The band edge of a layered potential

(a) A particle on the line has H = −d²/dx² + V (ħ²/2m = 1). V is periodic, and each period has layers of widths w = (1/4, 1/4, 1/4) and heights h = (0, 16, 1). Enclose the bottom E₀ of the spectrum.
(b) As in (a), with h = (0, 16, 3).
(c) As in (a), with h = (0, 16, 8).

Bounds are rounded outwards (lower ones down, upper ones up), the free gap is rounded down, and the rank-one test's sum is rounded up. Percentages come from the rounded numbers as printed.

(a) The bottom belongs to a periodic function, and H ≥ V + W′ − W² for any W. The mean of V is μ = (4 + 1/4)/(3/4) = 17/3, an upper bound. With W′ = μ − V, W passes the interfaces at 0, 17/12, −7/6, 0 plus a constant, so centring it gives E₀ ≥ 17/3 − (31/24)² = 2303/576 > 3.9982.

On one period −d²/dx² ≥ Δ(1 − |1⟩⟨1|), with Δ ≤ 4π²/(Σw)², the free gap, and |1⟩ the normalized constant. By Cauchy–Schwarz, H ≥ E if E < Δ and Σw/(h + Δ − E) ≤ Σw/Δ. Here 64π²/9 > 69 = Δ, and E = 59/12 passes the rank-one test: 3/769 + 3/961 + 3/781 ≤ 0.0108642 ≤ 1/92. So E₀ ≥ 59/12 > 4.9166.

For an upper bound let g be periodic with mean zero and g″ = V − μ, so that ∫Vg = −∫g′². At depth t in each layer, the first-order correction is
  g = 31/288 + t/12 − 17t²/6: ∫g′² = 241/1728, ∫g² = 787/552960
  g = −7/144 − 4t/3 + 31t²/6: ∫g′² = 241/1728, ∫g² = 187/61440
  g = −17/288 + 5t/4 − 7t²/3: ∫g′² = 241/1728, ∫g² = 221/184320
In all ∫g′² = 241/576, ∫g² = 3133/552960 and ∫(V − μ)g² = 3689/207360. So 1 + g gives E₀ ≤ 17/3 + (−241/576 + 3689/207360)/(3/4 + 3133/552960) < 5.1366.

So 4.9166 ≤ E₀ ≤ 5.1366, a gap of 41% of the depth below V's mean (0.532). Numerically (uncertified) E₀ ≈ 5.13502. On the same scale the lower bounds 3.9982 and 4.9166 miss it by 214% and 41%, and the upper bounds 5.6667 and 5.1366 by 100% and 0.30%.

(b) The mean of V is μ = (4 + 3/4)/(3/4) = 19/3, an upper bound. With W′ = μ − V, W passes the interfaces at 0, 19/12, −5/6, 0 plus a constant, so centring it gives E₀ ≥ 19/3 − (29/24)² = 2807/576 > 4.8732.

Here 64π²/9 > 69 = Δ, and E = 17/3 passes the rank-one test: 3/760 + 3/952 + 3/796 ≤ 0.0108675 ≤ 1/92. So E₀ ≥ 17/3 > 5.6666.

At depth t in each layer, the first-order correction is
  g = 29/288 + t/4 − 19t²/6: ∫g′² = 217/1728, ∫g² = 281/184320
  g = −5/144 − 4t/3 + 29t²/6: ∫g′² = 217/1728, ∫g² = 1483/552960
  g = −19/288 + 13t/12 − 5t²/3: ∫g′² = 217/1728, ∫g² = 11/12288
In all ∫g′² = 217/576, ∫g² = 2821/552960 and ∫(V − μ)g² = 551/41472. So 1 + g gives E₀ ≤ 19/3 + (−217/576 + 551/41472)/(3/4 + 2821/552960) < 5.8521.

So 5.6666 ≤ E₀ ≤ 5.8521, a gap of 38% of the depth below V's mean (0.483). Numerically (uncertified) E₀ ≈ 5.85082. On the same scale the lower bounds 4.8732 and 5.6666 miss it by 202% and 38%, and the upper bounds 6.3334 and 5.8521 by 100% and 0.27%.

(c) The mean of V is μ = (4 + 2)/(3/4) = 8, an upper bound. With W′ = μ − V, W passes the interfaces at 0, 2, 0, 0 plus a constant, so centring it gives E₀ ≥ 8 − 1² = 7.

Here 64π²/9 > 69 = Δ, and E = 59/8 passes the rank-one test: 2/493 + 2/621 + 2/557 ≤ 0.0108681 ≤ 1/92. So E₀ ≥ 59/8 = 7.375.

At depth t in each layer, the first-order correction is
  g = 1/12 + 2t/3 − 4t²: ∫g′² = 1/9, ∫g² = 17/8640
  g = 4t² − 4t/3: ∫g′² = 1/9, ∫g² = 17/8640
  g = 2t/3 − 1/12: ∫g′² = 1/9, ∫g² = 1/1728
In all ∫g′² = 1/3, ∫g² = 13/2880 and ∫(V − μ)g² = 0. So 1 + g gives E₀ ≤ 8 + (−1/3)/(3/4 + 13/2880) = 16424/2173 < 7.55822.

So 7.37500 ≤ E₀ ≤ 7.55822, a gap of 41% of the depth below V's mean (0.443). Numerically (uncertified) E₀ ≈ 7.557420. On the same scale the lower bounds 7.00000 and 7.37500 miss it by 126% and 41%, and the upper bounds 8.00000 and 7.55822 by 100% and 0.18%.